Is there a gap in a qutrit chain with the moves 00 ↔ 10 and 02 ↔ 21?

Each site of an infinite chain has the states |0⟩, |1⟩, |2⟩, and H = Σhᵢ, where hᵢ acts on 2 consecutive sites as P₁ + P₂ + P₃, with orthogonal projectors on
P₁: |00⟩ + 3|10⟩
P₂: 2|02⟩ + |21⟩
P₃: the span of |01⟩, |22⟩
Bound Δ, the infimum of the positive spectrum over all finite defects and domain walls between zero-energy states.

All bounds are rounded outwards (lower ones down, upper ones up). The percentage width comes from the printed bounds, as does the percentage after “at least”, which is rounded down.

The moves conserve the count N(2). Up to period 3, the repeating pattern on which no term acts is 1.

Upper bounds. H maps a finite defect in such patterns only to other shapes and positions of it, and any positive level among these is at least Δ (z is the Bloch phase per step, tried at ±1). A search of hundreds of defects for low levels gave these examples:
- …111 202220 111… and …111 221220 111… form a closed class, which stays in place. On it 5H = [[19,2], [2,16]]. Here the lowest level is 3.
- …111 20220 111… and …111 22120 111… form a closed class, which stays in place. On it 5H = [[14,2], [2,11]]. Here the lowest level is 2.
- …111 20 111… cannot move. On it H = 1.
- …111 2 111… reaches more than 1000 shapes. Keeping 3, 10, 40, 200, 1000 of them, always adding the narrowest neighbour (widths up to 3, 5, 7, 9, 11), and minimizing ⟨H²⟩/⟨H⟩, which ignores zero modes, gives Δ ≤ 0.111, 0.0948, 0.09362, 0.09360, 0.09360, the last at z = 1.

On 3 sites, h₁+h₂ splits the strings on which it acts into connected classes:
000 010 100 110: [[2,3,3,0], [3,19,0,0], [3,0,10,3], [0,0,3,9]]/10, characteristic polynomial 1000x⁴ − 4000x³ + 5000x² − 2000x + 81, eigenvalues 0.0455, 0.702, 1.30, 1.95
001 101: [[11,3], [3,19]]/10, eigenvalues 1, 2
002 021 102 121 211: [[9,4,3,0,0], [4,10,0,0,4], [3,0,17,4,0], [0,0,4,2,0], [0,4,0,0,2]]/10, characteristic polynomial x(625x⁴ − 2500x³ + 3150x² − 1300x + 97), eigenvalues 0, 0.0948, 0.625, 1.37, 1.91
011 (and 4 more with this spectrum): 1
020 200 210: [[8,0,4], [0,1,3], [4,3,11]]/10, characteristic polynomial x(50x² − 100x + 41), eigenvalues 0, (10 − 3√2)/10, (10 + 3√2)/10
022 212: [[9,2], [2,1]]/5, characteristic polynomial 5x² − 10x + 1, eigenvalues (5 − 2√5)/5, (5 + 2√5)/5
202 221: [[4,2], [2,6]]/5, characteristic polynomial 5x² − 10x + 4, eigenvalues (5 − √5)/5, (5 + √5)/5
222: 2

Lower bounds. Let εₘ be the least nonzero level of m consecutive terms with open ends. Terms more than 1 apart commute, so their products are ≥ 0, and ‖h‖ ≤ 1. Squaring the block and adding its translates, as Knabe did, then gives Δ ≥ (mεₘ − 1)/(m − 1), which no length below makes positive. More flexibly, a semidefinite program makes Σᵢⱼhᵢhⱼ/(m − |i − j|) − γΣhᵢ/m + Y⊗1 − 1⊗Y ≥ 0 on the block, where Y acts on the excited states of m − 1 terms, within each class of strings that they connect. Over all translates Y cancels and only distant products are missing, so H² ≥ γH and Δ ≥ γ.
m | largest matrix | εₘ ≥ | in the class of | unknowns in Y | γ | seconds
2 | 5 | 0.0454 | 000 | 4 | fails (≈ −0.52) | 0.02
3 | 11 | 0.000678 | 0002 | 38 | fails (≈ −0.077) | 0.06
4 | 28 | 0.000933 | 00002 | 256 | 0.09276 | 0.4
5 | 73 | 0.000997 | 000002 | 1607 | 0.09348 | 3
6 | 193 | 0.00100 | 0000002 | – | not run | 0.2

What mattered at m = 5. Each version of that inequality is limited by a worst block state (uncertified), whose products at distance 0, 1, … add up to about the best γ, in units of its energy. With Y = 0 it has ≈0, 1, 42, 48, 9% of its energy on successive terms, whereas Y forces equal shares.
version | % of its energy in the leading parts of h | products by distance | γ
Y = 0 | P₁: 52, P₂: 48, the rest: <1 | 1.000, −1.255, 0.023, 0.001, ≈0 | none
no products beyond distance 1 | P₂: 51, P₃: 26, P₁: 23 | 1.000, −1.162 | none
full | P₁: 57, P₂: 43, the rest: <1 | 1.0000, −0.9135, 0.0053, 0.0014, 0.0003 | 0.09348

So 0.09348 ≤ Δ ≤ 0.09360, a width of 0.13% of the upper bound. The level ε₆ ≤ 0.00101, with 18, 47, 25, 8, 2, <1% of its energy on successive terms, lies at least 98% below Δ: the ends put it inside the bulk gap.